Frustration among ten commuting Pauli strings on five qubits

Each site has a spin ½ with Pauli matrices X, Y, Z, and a string is a product of these. Using the relations among its commuting terms, find the lowest eigenvalue E₀ of
  (a) H = Z₁Z₂ − 3Z₁Z₃ − 2Z₁X₄ + Z₁Z₅ − 2Z₂Z₃ + 3Z₂X₄ + 2Z₂Z₅ + 2Z₃X₄ + Z₃Z₅ − 3X₄Z₅
  (b) H = X₁Z₂ + 2X₁X₃ − 2X₁X₄ − X₁Y₅ − Z₂X₃ + 2Z₂X₄ − Z₂Y₅ − X₃X₄ + 2X₃Y₅ + X₄Y₅
  (c) H = Z₁Z₂ + 2Z₁Z₃ − 3Z₁X₄ − Z₁Y₅ − Z₂Z₃ − 3Z₂X₄ − Z₂Y₅ − 2Z₃X₄ − Z₃Y₅ − 3X₄Y₅

(a) Give each string the sign that H favours: g₁ = −Z₁Z₂, g₂ = Z₁Z₃, g₃ = Z₁X₄, g₄ = −Z₁Z₅, g₅ = Z₂Z₃, g₆ = −Z₂X₄, g₇ = −Z₂Z₅, g₈ = −Z₃X₄, g₉ = −Z₃Z₅, g₁₀ = X₄Z₅. With the projectors uₖ = (1 − gₖ)/2,
  H = −20 + 2u₁ + 6u₂ + 4u₃ + 2u₄ + 4u₅ + 6u₆ + 4u₇ + 4u₈ + 2u₉ + 6u₁₀.

Where a product is −1, at least one factor is −1. Among the frustrated products are
  g₁g₄g₇ = (Z₂Z₅)(−Z₂Z₅) = −1, so u₁ + u₄ + u₇ ≥ 1
  g₂g₃g₈ = (Z₃X₄)(−Z₃X₄) = −1, so u₂ + u₃ + u₈ ≥ 1
With weights 2 and 4 they add up to 2u₁ + 4u₂ + 4u₃ + 2u₄ + 2u₇ + 4u₈ ≥ 6. No coefficient exceeds H's, so E₀ ≥ −20 + 6 = −14.

The strings g₁, g₂, g₃ and g₄ are independent, so some state has g₁ = g₃ = −1, g₂ = g₄ = 1. In it
  g₅ = −g₁g₂ = 1
  g₆ = g₁g₃ = 1
  g₇ = −g₁g₄ = 1
  g₈ = −g₂g₃ = 1
  g₉ = g₂g₄ = 1
  g₁₀ = −g₃g₄ = 1
It pays for g₁ and g₃, and has energy −20 + 2 + 4 = −14. The bounds meet, so E₀ = −14.

(b) Let g₁ = −X₁Z₂, g₂ = −X₁X₃, g₃ = X₁X₄, g₄ = X₁Y₅, g₅ = Z₂X₃, g₆ = −Z₂X₄, g₇ = Z₂Y₅, g₈ = X₃X₄, g₉ = −X₃Y₅, g₁₀ = −X₄Y₅. Then
  H = −14 + 2u₁ + 4u₂ + 4u₃ + 2u₄ + 2u₅ + 4u₆ + 2u₇ + 2u₈ + 4u₉ + 2u₁₀.

Among the frustrated products are
  g₂g₃g₈ = (−X₃X₄)(X₃X₄) = −1, so u₂ + u₃ + u₈ ≥ 1
  g₃g₄g₁₀ = (X₄Y₅)(−X₄Y₅) = −1, so u₃ + u₄ + u₁₀ ≥ 1
  g₅g₇g₉ = (X₃Y₅)(−X₃Y₅) = −1, so u₅ + u₇ + u₉ ≥ 1
With weights 2, 2 and 2 they add up to 2u₂ + 4u₃ + 2u₄ + 2u₅ + 2u₇ + 2u₈ + 2u₉ + 2u₁₀ ≥ 6, so E₀ ≥ −14 + 6 = −8.

The strings g₁, g₂, g₃ and g₄ are independent, so some state has g₁ = g₂ = g₃ = g₄ = 1. In it
  g₅ = g₁g₂ = 1
  g₆ = g₁g₃ = 1
  g₇ = −g₁g₄ = −1
  g₈ = −g₂g₃ = −1
  g₉ = g₂g₄ = 1
  g₁₀ = −g₃g₄ = −1
It pays for g₇, g₈ and g₁₀, and has energy −14 + 2 + 2 + 2 = −8. The bounds meet, so E₀ = −8.

(c) Let g₁ = −Z₁Z₂, g₂ = −Z₁Z₃, g₃ = Z₁X₄, g₄ = Z₁Y₅, g₅ = Z₂Z₃, g₆ = Z₂X₄, g₇ = Z₂Y₅, g₈ = Z₃X₄, g₉ = Z₃Y₅, g₁₀ = X₄Y₅. Then
  H = −18 + 2u₁ + 4u₂ + 6u₃ + 2u₄ + 2u₅ + 6u₆ + 2u₇ + 4u₈ + 2u₉ + 6u₁₀.

Among the frustrated products are
  g₁g₄g₇ = (−Z₂Y₅)(Z₂Y₅) = −1, so u₁ + u₄ + u₇ ≥ 1
  g₂g₃g₈ = (−Z₃X₄)(Z₃X₄) = −1, so u₂ + u₃ + u₈ ≥ 1
With weights 2 and 4 they add up to 2u₁ + 4u₂ + 4u₃ + 2u₄ + 2u₇ + 4u₈ ≥ 6, so E₀ ≥ −18 + 6 = −12.

The strings g₁, g₂, g₃ and g₄ are independent, so some state has g₁ = g₂ = −1, g₃ = g₄ = 1. In it
  g₅ = g₁g₂ = 1
  g₆ = −g₁g₃ = 1
  g₇ = −g₁g₄ = 1
  g₈ = −g₂g₃ = 1
  g₉ = −g₂g₄ = 1
  g₁₀ = g₃g₄ = 1
It pays for g₁ and g₂, and has energy −18 + 2 + 4 = −12. The bounds meet, so E₀ = −12.